A moment hierarchy for Gd₂₀Cr₁₂ as a rhombic triacontahedron

Sites 1, 3, 5, 7, 9, 11, 13, 14, 16, 18, 19, 21, 23, 24, 25, 27, 28, 30, 31, 32 are Gd³⁺ (s = 7/2); sites 2, 4, 6, 8, 10, 12, 15, 17, 20, 22, 26, 29 are Cr³⁺ (s = 3/2). H = Σ J Sᵢ·Sⱼ over 60 bonds (model values, cm⁻¹):
J = 2 on the path 1–2–…–13, the path 14–15–…–18, the path 19–20–…–23, 1–4, 1–26, 2–9, 2–14, 2–25, 3–8, 4–7, 4–30, 5–29, 6–13, 6–23, 6–31, 8–11, 8–13, 10–14, 10–16, 10–18, 12–18, 12–23, 12–24, 15–19, 15–25, 15–27, 17–19, 17–21, 17–24, 20–27, 20–28, 20–32, 22–24, 22–31, 22–32, 25–26, 26–27, 26–28, 26–30, 28–29, 29–30, 29–31, 29–32
It has 1.9×10²⁵ states and 120 site symmetries. Enclose its ground-state energy E₀.

Bounds are rounded outwards (lower ones down, upper ones up). Gaps and percentages come from the printed bounds.

Luttinger–Tisza. As a matrix, J + diag(μ) ⪰ 0 for μ = 2.93 on {1,3,5,7,9,11,13,14,16,18,19,21,23,24,25,27,28,30,31,32} and 20.49 on {2,4,6,8,10,12,15,17,20,22,26,29}. Then H + ½Σ μSᵢ² is a sum of squares, and E₀ ≥ −½Σ μ s(s+1) = −½(20×2.93×15.75 + 12×20.49×3.75) ≥ −922.50. With s² instead, unentangled states have ⟨H⟩ ≥ −635.54.

Or split H into solvable pieces and their symmetry images, and add up the minima. S(A) sums the spins on the sites A:
  2 S₂·S(1,3,9,14,25) ≥ −2×(3/2)×(35/2 + 1) = −55.5 [12 images]
So E₀ ≥ −12×55.5 = −666. Luttinger–Tisza's optimum would make 2 S₂·S(1,3,9,14,25) ≈ −77, below its minimum.

Matrix-product states of spin 52 keeping 10, 30, 100 and 300 multiplets (190 s) certify E₀ ≤ −658.19, −661.73, −662.53 and −662.641. From below, minimize ⟨H⟩ over moments that obey ⟨O†O⟩ ≥ 0 for O in a growing span of operators, and two commutator conditions that any ground state meets. Quadratics are Sᵢ·Sⱼ, Sᵢ×Sⱼ and the symmetric traceless tensors SᵢᵃSⱼᵇ (also with i = j). Gaps are relative to the best trial energy, −662.641:
  the identity and the 32 spins, which is Luttinger–Tisza with the best μ (12 moments, <0.1 s): E₀ ≥ −922.23, gap 39%
  + quadratics on the 60 bonds (104 moments, 0.2 s): E₀ ≥ −677.46, gap 2.2%
  + quadratics on 180 pairs within distance 2 (480 moments, 1 s): E₀ ≥ −663.16, gap 0.078%
  + quadratics on all 496 pairs (1221 moments, 18 s): E₀ ≥ −662.82, gap 0.027%
  + ⟨[H, Sᵢ·Sⱼ×Sₖ]⟩ = 0 (1221 moments, 17 s): E₀ ≥ −662.81, gap 0.026%
  + ⟨[O†, [H, O]]⟩ ≥ 0 (1221 moments, 34 s): E₀ ≥ −662.79, gap 0.022%
  + Sᵢ(Sⱼ·Sₖ) and Sᵢ·Sⱼ×Sₖ on connected sites (3567 moments, 84 s): E₀ ≥ −662.671, gap 0.0045%
So −20.7085 ≤ E₀/32 ≤ −20.7075. Entanglement gains at least −635.54 + 662.641 = 27.101 cm⁻¹, and the enclosure's width, 0.03, is 0.11% of that.

The quadratics gain 259.41 in reaching −662.82. That bound falls to −681.69 (7% of the gain lost) without Sᵢ·Sⱼ, falls to −822.80 (62% of the gain lost) without Sᵢ×Sⱼ and barely changes without the tensors.

Uncertified mean ⟨Sᵢ·Sⱼ⟩ in the last relaxation (trial state in brackets), for 430 of the 496 pairs:
  distance 1: −5.52 (−5.52) on 60 pairs like 1–2
  distance 2: 12.16 (12.16) on 30 pairs like 1–3, 12.06 (12.06) on 60 pairs like 1–5, 2.13 (2.13) on 30 pairs like 2–4
  distance 3: −4.95 (−4.96) on 60 pairs like 1–6, −4.98 (−4.98) on 60 pairs like 1–8
  distance 4: 11.96 (11.96) on 60 pairs like 1–11
  distance 5: −4.92 (−4.92) on 60 pairs like 1–12
  distance 6: 11.93 (11.93) on 10 pairs like 1–24
The pieces' gap of 0.51% arises as the trial state's unrounded correlations give 2 S₂·S(1,3,9,14,25) ≈ −55.22 against −55.5.

With ⟨H⟩ at most the trial energy, quadratics and commutators certify that in any ground state ⟨Sᵢ·Sⱼ⟩, averaged over the 30 pairs like 1–3, is in [12.14, 12.17], out of [−15.75, 12.25]. Likewise 2751.8 ≤ S(S+1) ≤ 2757.6, so the total spin is 52. As no loop is frustrated, Lieb–Mattis agrees.